Spin-3/2 Ising model on the diamond lattice, with J₁, J₂, h and D

The infinite diamond lattice has sites (0,0,0), (1,1,1), repeated with periods (2,2,0), (2,0,2) and (0,2,2), with metric R² = x² + y² + z². Each site has a doubled spin S = ±1 or ±3, and H = Σ J SᵢSⱼ + Σ D Sᵢ² − Σ h Sᵢ, counting each pair once, with couplings labelled by symmetry class.

class | R² | example | pairs per site
1 | 3 | (0,0,0) to (1,1,1) | 2
2 | 8 | (0,0,0) to (2,2,0) | 6

Bound the ground-state energy per site, E₀, for (J₁, J₂, h, D) = (5, 2, 4, 9), (3, 2, 22, 9), (3, 3, 111, 11), (4, 3, 75, −1), (10, 5, 20, 6), (3, 1, 30, 1) and (4, 1, 22, 3).

With spatial averages M = ⟨S⟩, Q = ⟨S²⟩ and C = ⟨SᵢSⱼ⟩, the energy per site is E = 2J₁C₁ + 6J₂C₂ − hM + DQ. An inequality that holds in every state of a small cluster can be averaged over all the cluster's symmetry images. That makes it a linear constraint on these moments in any configuration, periodic or not. Below, a, b, c, … are the values on a cluster's sites, in order, and brackets give the classes of their pairs. Each step adds a constraint that the last optimum violates, and minimizes E again. The steps were picked from a wider search, with the final certificate known.

For (5, 2, 4, 9), E = −4M + 9Q + 10C₁ + 12C₂. Term by term, E ≥ −201 at the moments (M, Q, C₁, C₂) = (3, 1, −9, −9).
On the site a (0,0,0), ⟨(a−2)²⟩ = 4 − 4M + Q ≥ 1, as the sum is odd, so L₁ = 3 − 4M + Q ≥ 0. It was −8 at the last optimum; now linear programming gives E ≥ −193 at (1, 1, −9, −9).
On (0,0,0), (1,1,1) [in class 1], (a+b−1)² ≥ 1 gives L₂ = −2M + Q + C₁ ≥ 0. It was −10; now E ≥ −159 at (−3, 3, −9, −9).
On (0,0,0), (2,2,0) [in class 2], (a+b+1)² ≥ 1 gives L₃ = 2M + Q + C₂ ≥ 0. It was −12; now E ≥ −117 at (0, 9, −9, −9).
On the regular tetrahedron a (0,0,0), b (−2,2,0), c (−2,0,2), d (0,2,2) [all pairs in class 2], ⟨(a+b+c+d−1)²⟩ = 1 − 8M + 4Q + 12C₂ ≥ 1, so L₄ = −2M + Q + 3C₂ ≥ 0. It was −18; now E ≥ −66 at (−3/2, 6, −9, −3).
On the centred tetrahedron a (0,0,0), b (2,2,0), c (1,1,1), d (2,0,2), e (0,2,2) [ac, bc, cd, ce in class 1; ab, ad, ae, bd, be, de in 2], ⟨(a+b+c+d+e)²⟩ = 5Q + 8C₁ + 12C₂ ≥ 1, so L₅ = −1 + 5Q + 8C₁ + 12C₂ ≥ 0. It was −79; now E ≥ 3 at (1/3, 1, −1/3, −1/9).
On the sites of L₅, ⟨(a+b+2c+d+e−1)²⟩ = 1 − 12M + 8Q + 16C₁ + 12C₂ ≥ 1, so L₆ = −3M + 2Q + 4C₁ + 3C₂ ≥ 0. It was −2/3; now E ≥ 19/5 at (1/5, 1, −1/5, −1/5).
The certificate is E − 19/5 = (1/5)L₄ + (13/20)L₅ + (6/5)L₆ + (63/20)(−1 + Q), in which no term is negative. From above, a search of periodic cells suggests S = −1 where 2x + z ≡ 0, 2 mod 5; otherwise S = +1 (10-site cell). Per cell SᵢSⱼ sums to −4 over 20 and −12 over 60 pairs, which matches the optimum, so E₀ = 19/5.
Relative to the ordering energy (a uniformly random configuration’s energy minus this one’s), 45 − 19/5 = 206/5, the gap went 497%, 478%, 395%, 293%, 169%, 1.9%, 0, and dropping one constraint reopens it to 1.9% (L₄), 7.1% (L₅) or 1.9% (L₆). For general couplings the multipliers are (6J₂ + h − 3J₁)/5 on L₄, (J₁ + 8J₂ − 2h)/20 on L₅, (2J₁ − 4J₂ + h)/5 on L₆ and (20D − 9J₁ − 32J₂ − 2h)/20 on (−1 + Q). Varying h alone, the proof holds for 3 ≤ h ≤ 21/2.

For (3, 2, 22, 9), E = −22M + 9Q + 6C₁ + 12C₂. With L₁ to L₆, E ≥ −39/5 at (9/5, 21/5, −3/5, −1/5).
On (0,0,0), (2,2,0), (1,1,1) [ac, bc in 1; ab in 2], (a+b+c−2)² ≥ 1 gives L₇ = 3 − 12M + 3Q + 4C₁ + 2C₂ ≥ 0. It was −44/5; now E ≥ −2 at (1/2, 1, 0, 0).
On the sites of L₅, ⟨(a+b+c+d+e−2)²⟩ = 4 − 20M + 5Q + 8C₁ + 12C₂ ≥ 1, so L₈ = 3 − 20M + 5Q + 8C₁ + 12C₂ ≥ 0. It was −2; now E ≥ −11/7 at (5/7, 1, 4/7, 1/7).
On the sites of L₃, (a+b−1)² ≥ 1 gives L₉ = −2M + Q + C₂ ≥ 0. It was −2/7; now E ≥ −3/5 at (3/5, 1, 1/5, 1/5).
The certificate is E + 3/5 = (2/5)L₂ + (7/10)L₈ + (18/5)L₉ + (3/2)(−1 + Q). Take S = −1 where 2x + z ≡ 0 mod 5; otherwise S = +1 (10-site cell). Per cell SᵢSⱼ sums to 4 over 20 and 12 over 60 pairs, which matches the optimum, so E₀ = −3/5.
Relative to the ordering energy, 45 + 3/5 = 228/5, the gap went 16%, 3.1%, 2.1%, 0, and dropping one constraint reopens it to 3.1% (L₈) or 2.1% (L₉). Dropping just L₂ costs nothing. For general couplings the multipliers are (2J₁ − 24J₂ + 2h)/5 on L₂, (4J₁ + 12J₂ − h)/20 on L₈, (3h − 12J₁ − 6J₂)/5 on L₉ and (4J₁ + 12J₂ − 3h + 4D)/4 on (−1 + Q). Varying h alone, the proof holds for 21 ≤ h ≤ 24.

For (3, 3, 111, 11), E = −111M + 11Q + 6C₁ + 18C₂. With L₁ to L₉, E ≥ −234 at (3, 9, 3, −1).
On the sites of L₃, (a+b−3)² ≥ 1 gives L₁₀ = 4 − 6M + Q + C₂ ≥ 0. It was −6; now E ≥ −150 at (3, 9, −1, 5).
On the sites of L₂, (a+b−3)² ≥ 1 gives L₁₁ = 4 − 6M + Q + C₁ ≥ 0. It was −6; now E ≥ −3576/25 at (53/25, 9, −7/25, −7/25).
On the sites of L₄, ⟨(a+b+c+d−7)²⟩ = 49 − 56M + 4Q + 12C₂ ≥ 1, so L₁₂ = 12 − 14M + Q + 3C₂ ≥ 0. It was −238/25; now E ≥ −1437/16 at (27/16, 9, −23/8, 7/8).
On the sites of L₅, ⟨(a+b+c+d+e−8)²⟩ = 64 − 80M + 5Q + 8C₁ + 12C₂ ≥ 1, so L₁₃ = 63 − 80M + 5Q + 8C₁ + 12C₂ ≥ 0. It was −79/2; now E ≥ −84 at (3/2, 3, 9/4, 2).
The certificate is E + 84 = (1/4)L₁ + 6L₁₀ + L₁₂ + (3/4)L₁₃. Take S = +3 at (0,0,0), (3,3,1); otherwise S = +1, with periods (4,0,0), (0,4,0), (0,0,4) (8-site cell). Per cell SᵢSⱼ sums to 36 over 16 and 96 over 48 pairs, which matches the optimum, so E₀ = −84.
Relative to the ordering energy, 55 + 84 = 139, the gap went 108%, 47%, 42%, 4.2%, 0, and dropping one constraint reopens it to 0.072% (L₁), 2.2% (L₁₀), 6.7% (L₁₂) or 4.2% (L₁₃). The simpler choice of S = +3 where y ≡ 0, 1 mod 4; otherwise S = +1 (4-site cell) has moments (2, 5, 4, 11/3), so the certificate's nonzero terms are L₁₀ = 2/3 and L₁₃ = 4, and it lies 6·(2/3) + (3/4)·4 = 7 above the lower bound.

For (4, 3, 75, −1), E = −75M − Q + 8C₁ + 18C₂. With L₁ to L₁₃, E ≥ −126 at (1, 9, 0, −7/3).
On the regular tetrahedron a (0,0,0), b (−2,2,0), c (−2,0,2), d (0,2,2), add these lines, whose means follow the arrows:
  −3(a + b + c + d) → −12M
  ab + ac + ad + bc + bd + cd → 6C₂
Over 4⁴ states the least sum is −18, so L₁₄ = 3 − 2M + C₂ ≥ 0. It was −4/3; now E ≥ −118 at (1, 9, −2, −1).
On the centred tetrahedron a (0,0,0), b (2,2,0), c (1,1,1), d (2,0,2), e (0,2,2), add:
  −6(a + b + c + d + e) → −30M
  ac + bc + cd + ce → 4C₁
  ab + ad + ae + bd + be + de → 6C₂
Over 4⁵ states the least sum is −36, so L₁₅ = 18 − 15M + 2C₁ + 3C₂ ≥ 0. It was −4; now E ≥ −207/2 at (3/2, 9, 9/4, 0).
The certificate is E + 207/2 = (3/8)L₁₂ + (39/8)L₁₄ + 4L₁₅ + (11/8)(9 − Q). Take S = −3 at (0,0,0), (1,1,1); otherwise S = +3, with periods (4,0,0), (0,4,0), (0,0,4) (8-site cell). Per cell SᵢSⱼ sums to 36 over 16 and 0 over 48 pairs, which matches the optimum, so E₀ = −207/2.
Relative to the ordering energy, −5 + 207/2 = 197/2, the gap went 23%, 15%, 0, and dropping one constraint reopens it to 0.91% (L₁₂), 6.6% (L₁₄) or 15% (L₁₅). As M = 3/2 − (1/8)L₁₂ + (3/8)L₁₄ − (1/8)(9 − Q), any configuration within ε of E₀ has 3/2 − (1/3)ε ≤ M ≤ 3/2 + (1/13)ε.

For (10, 5, 20, 6), E = −20M + 6Q + 20C₁ + 30C₂. With L₁ to L₁₅, E ≥ −60 at (1/5, 9, −16/5, −23/15).
On the sites of L₁₅, add:
  ac + bc + cd + ce → 4C₁
  ab + ad + ae + bd + be + de → 6C₂
Over 4⁵ states the least sum is −18, so L₁₆ = 9 + 2C₁ + 3C₂ ≥ 0. It was −2; now E ≥ −248/5 at (1/5, 37/5, −13/5, −19/15).
The certificate is E + 248/5 = (1/5)L₅ + L₈ + (26/5)L₁₆. Take S = +1 where 2x + z ≡ 0 mod 5; S = −3 for 1, 2; otherwise S = +3 (10-site cell). Per cell SᵢSⱼ sums to −36 over 20 and −108 over 60 pairs, and the moments are (1/5, 37/5, −9/5, −9/5), so E₀ = −248/5.
Relative to the ordering energy, 30 + 248/5 = 398/5, the gap went 13%, 0, and dropping one constraint reopens it to 2.3% (L₅), 10% (L₈) or 13% (L₁₆). The simpler choice of S = −3 where x + y − z ≡ 0, 5 mod 8; otherwise S = +3 (4-site cell) has moments (0, 9, −9/2, 0), so the certificate's nonzero terms are L₅ = 8 and L₈ = 12, and it lies (1/5)·8 + 12 = 68/5 above the lower bound.

For (3, 1, 30, 1), E = −30M + Q + 6C₁ + 6C₂. With L₁ to L₁₆, E ≥ −39 at (1, 9, −6, 3).
On the sites of L₅, ⟨(a+b+2c+d+e−5)²⟩ = 25 − 60M + 8Q + 16C₁ + 12C₂ ≥ 1, so L₁₇ = 6 − 15M + 2Q + 4C₁ + 3C₂ ≥ 0. It was −6; now E ≥ −33 at (5/3, 9, −3, 13/3).
The certificate is E + 33 = L₁₅ + L₁₇ + (9 − Q). Take S = −3 where z ≡ 0 mod 3; otherwise S = +3 (6-site cell). Per cell SᵢSⱼ sums to −36 over 12 and 36 over 36 pairs, and the moments are (1, 9, −3, 1), so E₀ = −33.
Relative to the ordering energy, 5 + 33 = 38, the gap went 16%, 0, and dropping one constraint reopens it to 9.1% (L₁₅) or 16% (L₁₇). The simpler choice of S = −3 where x + y − z ≡ 0, 5 mod 8; otherwise S = +3 (4-site cell) has moments (0, 9, −9/2, 0), so the certificate's nonzero terms are L₁₅ = 9 and L₁₇ = 6, and it lies 9 + 6 = 15 above the lower bound.

For (4, 1, 22, 3), E = −22M + 3Q + 8C₁ + 6C₂. With L₁ to L₁₇, E ≥ −17 at (1/2, 9, −8, 31/6).
On the sites of L₅, ⟨(a+b+2c+d+e−3)²⟩ = 9 − 36M + 8Q + 16C₁ + 12C₂ ≥ 1, so L₁₈ = 2 − 9M + 2Q + 4C₁ + 3C₂ ≥ 0. It was −1; now E ≥ −47/3 at (2/3, 9, −23/3, 50/9).
On the sites of L₁₅, add:
  −6(a + b + d + e) − 12c → −36M
  3c² → 3Q
  4(ac + bc + cd + ce) → 16C₁
  2(ab + ad + ae + bd + be + de) → 12C₂
Over 4⁵ states the least sum is −45, so L₁₉ = 45 − 36M + 3Q + 16C₁ + 12C₂ ≥ 0. It was −8; now E ≥ −211/15 at (2/3, 37/5, −91/15, 202/45).
On a cluster of 8 sites, optimized weights (not listed), checked on all 4⁸ states, give L₂₀ = 15 − 24M + 3Q + 8C₁ + 6C₂ ≥ 0. It was −2/5; now E ≥ −69/5 at (3/5, 37/5, −31/5, 67/15).
The certificate is E + 69/5 = (2/5)L₁₈ + (1/15)L₁₉ + (2/3)L₂₀. Take S = +1 where 3x − z ≡ 0 mod 12; S = −3 for 4, 10; otherwise S = +3 (12-site cell). Per cell SᵢSⱼ sums to −72 over 24 and 24 over 72 pairs, and the moments are (2/3, 23/3, −3, 1/3), so −69/5 ≤ E₀ ≤ −41/3. The gap, (2/5)·(1/3) = 2/15, comes from L₁₈ = 1/3. The search did not close it.
Relative to the ordering energy, 15 + 41/3 = 86/3, the gap went 12%, 7.0%, 1.4%, 0.47%, and dropping one constraint widens it to 1.5% (L₁₈), 2.3% (L₁₉) or 1.4% (L₂₀). The simpler choice of S = −3 where z ≡ 0 mod 3; otherwise S = +3 (6-site cell) has moments (1, 9, −3, 1), so the certificate's nonzero term is L₁₈ = 2, and it lies (2/5)·2 = 4/5 above the lower bound.

The searches whose results were kept took 2 s.